A Delsarte–Yudin test of the axes through the roots of D₁₀ as a ground state of −ln r on ℝP⁹

N = 90 undirected axes in ℝ¹⁰ act as classical particles. Two at an angle θ have the distance r = sin θ. The energy E sums −ln r over all 4005 pairs, and E₀ is its minimum. The candidate is the axes through the vectors in ℝ¹⁰ with 2 entries ±1 and any others 0, normalized.

Bounds are rounded outwards (lower ones down, upper ones up). Unlike other decimals, differences from a bound (also as percentages) use its printed value.

A vector that shares j nonzero positions with a given one, i of them with the opposite sign, can be chosen in C(2, j) C(j, i) C(8, 2 − j) 2^(2 − j) ways, and the inner product is (j − 2i)/2. Opposite points share an axis, so the counts at ± each inner product are added and halved.

With t = cos²θ, a pair has f(t) = −½ ln(1 − t). The zonal polynomials of ℝP⁹ are P₁ = (10t − 1)/9, P₂ = (56t² − 24t + 1)/33, P₃ = (1344t³ − 1120t² + 210t − 5)/429, … Decimals are calculated from unrounded values, and then rounded.
t | partners n | f | P₁ | P₂ | P₃
0 | 57 | 0 | −1/9 | 1/33 | −5/429
1/4 | 32 | 0.143841 | 1/6 | −1/22 | −1/286
So E/N = ½ Σ n f = 2.30146. The candidate's structure factors S_k = 1 + Σ n P_k are S₁ = 0, S₂ = 14/11, S₃ = 32/143, so it's a 1-design. Any configuration's S_k are sums of squares, and for h = Σ c_k P_k,
2E/N = 90c₀ − h(1) + Σ n (f − h) + Σ_(k≥1) c_k S_k.
A bound needs h ≤ f and c₁, c₂, … ≥ 0.

Interpolating f at its own 0, 1/4, 1/4 gives Newton coefficients 0, 0.575364, 0.36521, and h = 0.0575364 + 0.576522 P₁ + 0.215213 P₂. It proves E₀/N ≥ 2.164, and misses the candidate by (c₂S₂)/2 ≈ 0.137.

In an ideal 2-design, the 89 partners would have Σt = 8, Σt² = 5/4. Radau quadrature puts them at 0 and the root of 32t − 5, with weights 37.8, 51.2. The divided differences of f at 0, 5/32, 5/32 are
order 0: 0, 0.0849495, 0.0849495
order 1: 0.543677, 0.592593
order 2: 0.31306
Newton's products expand as
t = 1/10 + (9/10) P₁
t(t − 5/32) = 3/320 + (549/2240) P₁ + (33/56) P₂
So h = 0.0573026 + 0.566037 P₁ + 0.184482 P₂. The slack f − h = t(t − 5/32)² f⁽³⁾(ξ)/6 is nonnegative, like every derivative of f. Hence E₀/N ≥ (90c₀ − h(1))/2 ≈ (90 × 0.0573026 − 0.807822)/2, and
2.174 ≤ E₀/N ≤ 2.302.

These bounds differ by 0.128, which is 42% of the 0.307 saved over random positions. Of the slack, 7.4% comes from t = 1/4 and 92.6% from S₂. The candidate is not a ground state: numerical descent reaches a verified E/N ≤ 2.178, which is below the candidate's E/N by 0.123, or 96% of the gap. So 2.174 ≤ E₀/N ≤ 2.178.

Lower degrees give 2.09 (degree 1, contacts at 0.09).